Temple and Schur bounds for Fe₃ as a triangle

All 3 sites are Fe³⁺ (s = 5/2). H = Σ J Sᵢ·Sⱼ over 3 bonds (model values, cm⁻¹):
J = 25 on 1–3
J = 24 on 1–2
J = 20 on 2–3
Bound E(S), the lowest energy of total spin S, and find the ground state's spin.

Bounds are rounded outwards (lower ones down, upper ones up), and the squared elements w and the terms of Schur's sum are rounded up. Errors and differences come from the printed numbers.

With S(…) summing spins, H is H₀ = 20 S₂·S₃ + 24 S₁·S(2,3) plus V = S₁·S₃. If S(2,3) has spin a, H₀ has Kambe's levels ε = −2 a(a+1) + 12 S(S+1) − 280. Also S₁·S₃ ≥ −(5/2)×(5/2 + 1) = −8.75.

By Weyl, a sector's nth level is at least its nth ε − 8.75; ρ is this bound for n = 2. Its first Kambe state has ⟨H⟩ = η ≥ E, where each bond of V adds J × projection factors × the dot product of the groups it joins. V's squared elements w to other states follow from 6j symbols, and only nonzero ones are listed. Temple gives E ≥ η − Σw/(ρ − η) if η < ρ. The Schur complement gives E ≥ L if L < ρ and Σ w/(ε − 8.75 − L) ≤ η − L.

S = 3/2, 4 multiplets: a = 4 at ε = −275, 3 at −259, 2 at −247, 1 at −239.
  η = −275 + 1×(1/2)×(−25/2) = −281.25, and ρ = −267.75.
  To a = 3 at −259: w < 2.679
  Temple: E ≥ −281.25 − 2.679/13.5 ≥ −281.449.
  Schur: L = −281.446 works, as 2.679/13.696 ≤ 0.1957 ≤ 0.196.

S = 1/2, 2 multiplets: a = 3 at ε = −295, 2 at −283.
  η = −295 + 1×(1/2)×(−10) = −300, and ρ = −291.75.
  To a = 2 at −283: w = 27/16 = 1.6875
  Temple: E ≥ −300 − 1.6875/8.25 ≥ −300.205.
  Schur: L = −300.2 works, as 1.6875/8.45 ≤ 0.1998 ≤ 0.2.

Diagonalization certifies −281.399200 ≤ E(3/2) ≤ −281.399199. Errors from that upper end, relative to η − E ≈ −281.25 + 281.399199 = 0.149199, with Schur and Ritz keeping the lowest Kambe states exactly:
  Weyl: ≥ −283.75 (1576%)
  Temple: ≥ −281.449 (33%)
  1 state: ≥ −281.446 (31%), ≤ −281.25 (100%)
  2 states: ≥ −281.39957 (0.25%), ≤ −281.3975 (1.1%)
  3 states: ≥ −281.399202 (<0.01%), ≤ −281.399189 (<0.01%)
Second-order perturbation theory, −281.25 − 2.679/16 ≈ −281.417, is too low by 12% of η − E.

For other spins Weyl gives E(5/2) ≥ −243.75 from a = 5, E(7/2) ≥ −159.75 from a = 5, E(9/2) ≥ −51.75 from a = 5, and no less for the rest. So S = 1/2 is lowest, by between −281.3992 + 300 = 18.6008 and −281.399199 + 300.2 = 18.800801 cm⁻¹.